The critical coupling of a finite-range well in five dimensions

(a) A particle in five dimensions has H = p² − λv, with ħ = 1, v = 1 for r < 1 and v = 0 beyond. Enclose the coupling λ₁ above which it has a negative level with angular momentum ℓ = 1.
(b) As in (a), with ℓ = 3.

Bounds are rounded outwards (lower ones down, upper ones up). Gaps and percentages come from the rounded numbers as printed.

(a) Writing ψ = rYf(r), with Y a spherical harmonic, makes f a radial function in 7 dimensions, with ∇²f = f″ + 6f′/r and weight r⁶. At zero energy f ∝ 1/r⁵ outside, so f′(1) = −5f(1). Let G invert f ↦ −∇²f; here Grⁿ = ((n + 7)/5 − rⁿ⁺²)/((n + 2)(n + 7)). Then 1/λ₁ is the top eigenvalue of the positive Birman–Schwinger operator K = Gv. The trace of K is (Gv)(0) = 1/10, so λ₁ ≥ 10.

For f > 0 and g = Kf, −∇²g = vf, so Barta's inequality and the Rayleigh quotient of g give inf f/g ≤ λ₁ ≤ ∫vfg/∫vg². Integrals use ∫rⁿ = 1/(n + 7) with the weight.

With f = 1, vf = 1 and g = (1/70)h, where h = 7 − 5r².
  (7 − 5r²)(f/g − 10) = 50r² ≥ 0
  ∫vfh = 1 − 5/9 = 4/9
  ∫vh² = 7 − 70/9 + 25/11 = 148/99
So λ₁ ≥ 10 and λ₁ ≤ 70·(4/9)/(148/99) = 770/37 < 20.811.

With f = 7 − 5r², vf = 7 − 5r² and g = (1/180)h, where h = 81 − 90r² + 25r⁴.
  (9 − 5r²)²(f/g − 140/9) = 500r² − 3500r⁴/9 = r²(500 − 3500r²/9) ≥ 0
  ∫vfh = 81 − 115 + 625/11 − 125/13 = 1888/143
  ∫vh² = 6561/7 − 1620 + 12150/11 − 4500/13 + 125/3 = 352384/3003
So λ₁ ≥ 140/9 > 15.555 and λ₁ ≤ 180·(1888/143)/(352384/3003) = 55755/2753 < 20.253.

So 15.555 ≤ λ₁ ≤ 20.253, a gap of 23% of λ₁ itself. Numerically (uncertified) λ₁ ≈ 20.1907. On the same scale the lower bounds 10.000, 10.000 and 15.555 miss it by 50%, 50% and 23%, and the upper bounds 20.811 and 20.253 by 3.1% and 0.31%.

(b) Writing ψ = r³Yf(r), with Y a spherical harmonic, makes f a radial function in 11 dimensions, with ∇²f = f″ + 10f′/r and weight r¹⁰. At zero energy f ∝ 1/r⁹ outside, so f′(1) = −9f(1). Let G invert f ↦ −∇²f; here Grⁿ = ((n + 11)/9 − rⁿ⁺²)/((n + 2)(n + 11)). The trace of K is (Gv)(0) = 1/18, so λ₁ ≥ 18.

Integrals use ∫rⁿ = 1/(n + 11) with the weight.

With f = 1, vf = 1 and g = (1/198)h, where h = 11 − 9r².
  (11 − 9r²)(f/g − 18) = 162r² ≥ 0
  ∫vfh = 1 − 9/13 = 4/13
  ∫vh² = 11 − 198/13 + 27/5 = 76/65
So λ₁ ≥ 18 and λ₁ ≤ 198·(4/13)/(76/65) = 990/19 < 52.2.

With f = 11 − 9r², vf = 11 − 9r² and g = (1/468)h, where h = 169 − 234r² + 81r⁴.
  (13 − 9r²)²(f/g − 91/3) = 65/3 + 2886r² − 2457r⁴ = r²(2886 − 2457r²) + 65/3 ≥ 0
  ∫vfh = 169 − 315 + 999/5 − 729/17 = 928/85
  ∫vh² = 28561/11 − 6084 + 27378/5 − 37908/17 + 6561/19 = 1838464/17765
So λ₁ ≥ 91/3 > 30.3 and λ₁ ≤ 468·(928/85)/(1838464/17765) < 49.4.

So 30.3 ≤ λ₁ ≤ 49.4, a gap of 39% of λ₁ itself. Numerically (uncertified) λ₁ ≈ 48.83. On the same scale the lower bounds 18.0, 18.0 and 30.3 miss it by 63%, 63% and 38%, and the upper bounds 52.2 and 49.4 by 6.9% and 1.2%.